Anticommutation bounds for the Kitaev–Ising model on an 8-site fragment of the triangular lattice

With Pauli matrices X, Y, Z on 8 sites, H is the sum of
−ZᵢZⱼ + 3XᵢXⱼ on i–j = 1–2, 3–6, 7–8
−ZᵢZⱼ + 3YᵢYⱼ on i–j = 1–5, 2–3, 4–8, 6–7
2ZᵢZⱼ on i–j = 2–5, 4–7
Bound its lowest eigenvalue E₀.

Bounds, including those on the stars' eigenvalues, are rounded outwards (lower ones down, upper ones up). Percentages come from the printed bounds.

The 16 terms alone give E₀ ≥ −7×1 − 7×3 − 2×2 = −32. If strings P anticommute in pairs, (Σ cP)² = Σ c². Split H into such groups, and add up their minima:
  3X₁X₂ + 3Y₁Y₅ + 2Z₂Z₅ ≥ −√22
  3X₃X₆ + 3Y₂Y₃ ≥ −√18
  −Z₇Z₈ + 3Y₄Y₈ ≥ −√10
  3X₇X₈ + 3Y₆Y₇ + 2Z₄Z₇ ≥ −√22
  the 6 terms left, one by one, ≥ −6
So E₀ ≥ −6×1 − 2×√22 − √18 − √10 ≥ −22.786.

Halving some terms between two groups does better:
  −Z₁Z₂ + 1.5Y₂Y₃ ≥ −√3.25
  3X₁X₂ + 3Y₁Y₅ + 2Z₂Z₅ ≥ −√22
  −Z₃Z₆ + 1.5Y₂Y₃ ≥ −√3.25
  1.5X₃X₆ − Z₂Z₃ ≥ −√3.25
  1.5X₃X₆ − Z₆Z₇ ≥ −√3.25
  −Z₇Z₈ + 1.5Y₆Y₇ ≥ −√3.25
  1.5X₇X₈ + 3Y₄Y₈ + Z₄Z₇ ≥ −3.5
  1.5X₇X₈ + 1.5Y₆Y₇ + Z₄Z₇ ≥ −√5.5
  −Z₁Z₅ ≥ −1
  −Z₄Z₈ ≥ −1
So E₀ ≥ −5×√3.25 − √22 − 3.5 − √5.5 − 2×1 ≥ −21.550.

Or split H into stars, each with half of each of one site's bonds. Their lowest eigenvalues are at least −2.68 for {1,3,6,8}, −3.099 for {2,7} and −2.303 for {4,5}, so E₀ ≥ −21.524.

From above, take a stabilizer state with Z₁Z₅ = Z₂Z₃ = Z₄Z₈ = Z₆Z₇ = +1 and Y₁Y₅ = Y₂Y₃ = Y₄Y₈ = Y₆Y₇ = −1. The other 8 terms average 0, as each anticommutes with one of these (Z₁Z₂ with Y₁Y₅, X₁X₂ with Z₁Z₅, Z₃Z₆ with Y₂Y₃, X₃X₆ with Z₂Z₃, Z₇Z₈ with Y₄Y₈, X₇X₈ with Z₄Z₈, Z₂Z₅ with Y₁Y₅, Z₄Z₇ with Y₄Y₈). So E₀ ≤ −4×3 − 4×1 = −16.

Diagonalization certifies −18.09083 ≤ E₀ ≤ −18.09082. Relative to that upper bound, the groups are 19% off, the stars 19% and the stabilizer state 12%. A moment bound minimizes ⟨H⟩ requiring only ⟨O†O⟩ ≥ 0, for O in the span of 1 and:
  the 24 single Paulis (48 moments after symmetry): E₀ ≥ −28.501, 58% off
  the 16 terms, knowing only which anticommute (Lovász): E₀ ≥ −20.934, 16% off
  the terms, with their true products (58 moments): E₀ ≥ −19.396, 7.2% off
  + all strings on a site or bond (318 moments, 0.1 s): E₀ ≥ −18.279, 1.0% off
  + products of touching terms (427 moments, 0.3 s): E₀ ≥ −18.107, 0.089% off
  + products of any two terms (757 moments, 2 s): E₀ ≥ −18.09083, <0.001% off

Uncertified means of each type of term:
term | Lovász | last relaxation | a ground state
ZZ on 1–2, 3–6, 7–8 | 0.659 | 0.069 | 0.069
XX | −0.558 | −0.419 | −0.419
ZZ on 1–5, 2–3, 4–8, … | 0.807 | 0.827 | 0.827
YY | −0.752 | −0.850 | −0.850
ZZ on 2–5, 4–7 | −0.421 | −0.154 | −0.154